Weighted clusters for the spin-1/2 ring-exchange model on the frustrated bilayer breathing kagome lattice, J = (1, 1, 0.3, 0.5, 0.4), K = 1

Spins 1/2 sit on the infinite frustrated bilayer breathing kagome lattice. Its 2D cell has six sites (A1 to A6), and A4(0,−1) is A4 shifted by (0,−1) cells. Each cell's 27 bonds form five symmetry classes:
class 1, J₁ = 1: A1–A4, A1–A5, A2–A3, A2–A6, A3–A6, A4–A5 (in a layer, making triangles)
class 2, J₂ = 1: A1–A4(0,−1), A1–A5(1,−1), A2–A3(0,−1), A2–A6(1,−1), A3–A6(1,0), A4–A5(1,0) (in a layer, making triangles)
class 3, J₃ = 0.3: A1–A2, A3–A4, A5–A6 (rungs, making dimers)
class 4, J₄ = 0.5: A1–A3, A1–A6, A2–A4, A2–A5, A3–A5, A4–A6 (diagonals between the layers, making hexagons)
class 5, J₅ = 0.4: A1–A3(0,−1), A1–A6(1,−1), A2–A4(0,−1), A2–A5(1,−1), A3–A5(1,0), A4–A6(1,0) (diagonals between the layers, making hexagons)
H = Σ J Sᵢ·Sⱼ + K Σ R counts each bond once, with K = 1 and ħ = 1. Each cell has a term R on the rings A1–A2–A3–A4, A1–A2–A6–A5 and A3–A4–A5–A6. It is the cyclic permutation of the four spins plus its inverse. Bound the ground-state energy per site, e.

Bounds are rounded outwards (lower ones down, upper ones up). Unless stated otherwise, gaps and percentages come from the printed numbers.

Let c₁, c₂, c₃, c₄, c₅ be the means of ⟨S·S⟩ over each class and r that of ⟨R⟩ over the rings. Then e = c₁ + c₂ + 0.15 c₃ + 0.5 c₄ + 0.4 c₅ + 0.5 r. One bond has S·S = −3/4, 1/4 at total spin 0, 1, with levels −0.75, 0.25 in classes 1 and 2; −0.225, 0.075 in class 3; −0.375, 0.125 in class 4; −0.3, 0.1 in class 5. R lies between −2 and 2. Term by term, e ≥ −2 × 0.75 − (1/2) × 0.225 − 0.375 − 0.3 − (1/2) × 2 = −3.2875.

Any state bounds e from above. These repeat a unit along the given cell vectors, perhaps with commuting or disjoint gates on top, so that interval arithmetic can evaluate them on the infinite lattice.
optimized unit | repeated by | e ≤
18 unentangled spins | (1,1) (1,−2) | −0.3152
two 12-site clusters | (2,−2) (1,1) | −1.0006
two 12-site clusters joined by eight 3-site gates | (2,0) (0,2) | −1.0027

For Anderson's cluster bound, spread one cell's total couplings, 6 for c₁, 6 for c₂, 0.9 for c₃, 3 for c₄, 2.4 for c₅ and 3 for r, over the matching terms in a cluster, to make an operator W. Averaged over its symmetry copies, ⟨W⟩ = 6e in the ground state, so e ≥ λ/6 for its lowest eigenvalue λ. The weights can be tuned, and other terms added with weights that cancel over equivalent places, since neither changes that average. These are six of 49 clusters tried with tuned weights, each the best trade-off of bound and simplicity in its size range, except V, picked as a weaker contrast:
I, a tetrahedron with three of its ten neighbours: A1, A2, A3, A4, A5, A6, A5(1,−1)
II, a tetrahedron with five of its ten neighbours: A1, A2, A3, A4, A5, A6, A5(1,−1), A6(1,−1), A3(0,−1)
III, a tetrahedron with two of its ten neighbours and four further sites: A1, A2, A3, A4, A5, A6, A3(−1,0), A4(−1,0), A1(−1,1), A2(−1,1)
IV, a tetrahedron with nine of its ten neighbours: A1, A2, A3, A4, A5, A6, A5(1,−1), A6(1,−1), A3(0,−1), A4(0,−1), A5(1,0), A6(1,0), A1(0,1)
V, a class-2 bond with nine of its twelve neighbours and two further sites: A1, A4(0,−1), A5(1,−1), A2, A3(0,−1), A5, A5(0,−1), A4, A1(0,−1), A6, A6(0,−1), A1(−1,0), A4(−1,0)
VI, a tetrahedron with its ten neighbours: A1, A2, A3, A4, A5, A6, A5(1,0), A6(1,0), A5(1,−1), A6(1,−1), A1(0,1), A2(0,1), A3(0,−1), A4(0,−1)

The table has certified lower bounds on e, with the number of free weights in brackets. The gap is from a row's best bound to the best trial state's energy, relative to 1.1277, that state's depth below the infinite-temperature energy 0.125.
cluster | sites | bonds by class | equal weights | tuned weights | added pair terms | added four-site terms | gap | seconds
I | 7 | 6+1+3+6+1 | −1.5968 | −1.3735 (14) | none free | −1.3520 (51) | 31% | 0.1
II | 9 | 6+4+4+6+4 | −1.2627 | −1.1289 (21) | −1.1289 (29) | not run | 11% | 0.2
III | 10 | 6+6+5+6+6 | −1.2204 | −1.1087 (7) | none free | −1.0935 (25) | 8.1% | 0.4
IV | 13 | 6+10+6+6+10 | −1.2142 | −1.0952 (35) | −1.0912 (65) | not run | 7.8% | 30
V | 13 | 9+6+4+8+6 | −1.4734 | −1.3548 (13) | −1.3352 (27) | not run | 29% | 3
VI | 14 | 6+12+7+6+12 | −1.2157 | −1.0871 (10) | −1.0829 (14) | not run | 7.1% | 2
On VI, tuned weights close 60% of the gap from −1.2157 and added pair terms 2.0%. The 10 sites of III beat the 13 of V by 0.2417.

Number the sites of VI from 1 to 14. Each row's terms share its weight evenly.
for | terms | equal weight | mean in a ground state of that W | tuned weight
c₁ | 1–4, 2–3 | 2 | −0.250 | 2.981
c₁ | 1–5, 2–6, 3–6, 4–5 | 4 | −0.250 | 3.019
c₂ | 1–9, 2–10, 3–8, 4–7 | 2 | −0.0004 | 2.654
c₂ | 1–14, 2–13, 3–12, 4–11 | 2 | −0.0004 | 2.651
c₂ | 7–11, 8–12, 9–14, 10–13 | 2 | −0.741 | 0.695
c₃ | 1–2, 3–4 | 9/35 | −0.250 | 1.14
c₃ | 5–6 | 9/70 | 0.249 | −0.796
c₃ | 7–8, 9–10 | 9/35 | 0.077 | 0.278
c₃ | 11–12, 13–14 | 9/35 | 0.077 | 0.278
c₄ | 1–3, 2–4 | 1 | 0.249 | 1.662
c₄ | 1–6, 2–5, 3–5, 4–6 | 2 | −0.250 | 1.338
c₅ | 1–10, 2–9, 3–7, 4–8 | 0.8 | 0.0003 | 0.919
c₅ | 1–13, 2–14, 3–11, 4–12 | 0.8 | 0.0003 | 0.926
c₅ | 7–12, 8–11, 9–13, 10–14 | 0.8 | −0.086 | 0.555
r | 1–2–3–4 | 1 | −1.999 | 1.098
r | 1–2–6–5, 3–4–5–6 | 2 | −1.000 | 1.902
Equal weights let c₂ be −0.741 on 7–11 but −0.0004 on the equivalent 1–9. Tuning gives these two terms the weights 0.17 and 0.66, and both means become −0.135 in a mixture of the tuned W's lowest states. For total Sᶻ = 0, 1, 2, 3, 4, W's lowest levels are −6.5226, −6.5224, −6.4881, −6.3698, −6.1734, and no other sector goes below the least of them. With these rounded weights, interval Cholesky factorization proves W ≥ −6.5227, so e ≥ −1.0872. The table's −1.0871 comes from a separate certificate, with the weights tuned to seven decimals.

That optimum still tells apart operators that the lattice makes equivalent. Added terms equalize the sets (a), (b) and (c) in turn, each the best of up to four tried, using three of the four further free weights.
set | added terms | mean just before its turn | weight
(a) | S·S on 1–7, 2–8, 3–10, 4–9 | 0.070 | 0.338
(a) | S·S on 5–11, 5–14, 6–12, 6–13 | 0.002 | −0.338
(b) | S·S on 1–12, 2–11, 3–14, 4–13 | 0.046 | 0.218
(b) | S·S on 5–8, 5–10, 6–7, 6–9 | −0.022 | −0.218
(c) | S·S on 1–11, 2–12, 3–13, 4–14 | 0.051 | 0.278
(c) | S·S on 5–7, 5–9, 6–8, 6–10 | 0.028 | −0.278
The 16 earlier weights are now 2.541, 3.459, 2.656, 2.609, 0.735, 0.638, −0.328, 0.305, 0.285, 1.284, 1.716, 0.877, 0.934, 0.589, 1.052, 1.948. With this rounding, W ≥ −6.4983, so e ≥ −1.0831, a gain of 0.0041. With unrounded weights, the three steps bring 69%, 18% and 13% of the gain. The table's −1.0829 comes from a separate certificate, with all 14 free weights tuned to seven decimals.

The best lower bound is the table's entry for VI with added pair terms, whose certificate isn't printed. So −1.0829 ≤ e ≤ −1.0027, which is 0.6875 to 0.7677 below the unentangled state's −0.3152. Diagonalizing 18 sites with periods (1,1) (1,−2) gives an uncertified −1.0518.
uncertified mean | optimum of cluster VI | best trial state | difference × coefficient in e
c₁ | −0.2455 | −0.2468 | −0.0013
c₂ | −0.1323 | −0.0516 | 0.0807
c₃ | −0.0845 | −0.0838 | 0.0001
c₄ | −0.0228 | −0.0348 | −0.0060
c₅ | −0.0665 | −0.0382 | 0.0113
r | −1.3088 | −1.3181 | −0.0047
The last column adds up to 0.0801, which differs from cluster VI's gap of 0.0802 owing to rounding.

Retuning cluster IV, without added terms, at other values of K gives these bounds, beside some of its uncertified means:
K | e ≥ | r
0.25 | −0.6174 | −1.14
0.5 | −0.7706 | −1.27
0.75 | −0.9317 | −1.30
1.25 | −1.2598 | −1.32
1.5 | −1.4249 | −1.32
2 | −1.7561 | −1.33
Used as a trial state at another K, the original ground state has energy e + (0.5 r)(K − 1), which can't be below that row's bound. Since e ≤ −1.0027, K = 2 gives r ≥ (−1.7561 + 1.0027)/0.5 ≥ −1.507 and K = 0.25 gives r ≤ (−0.6174 + 1.0027)/(−0.375) ≤ −1.027.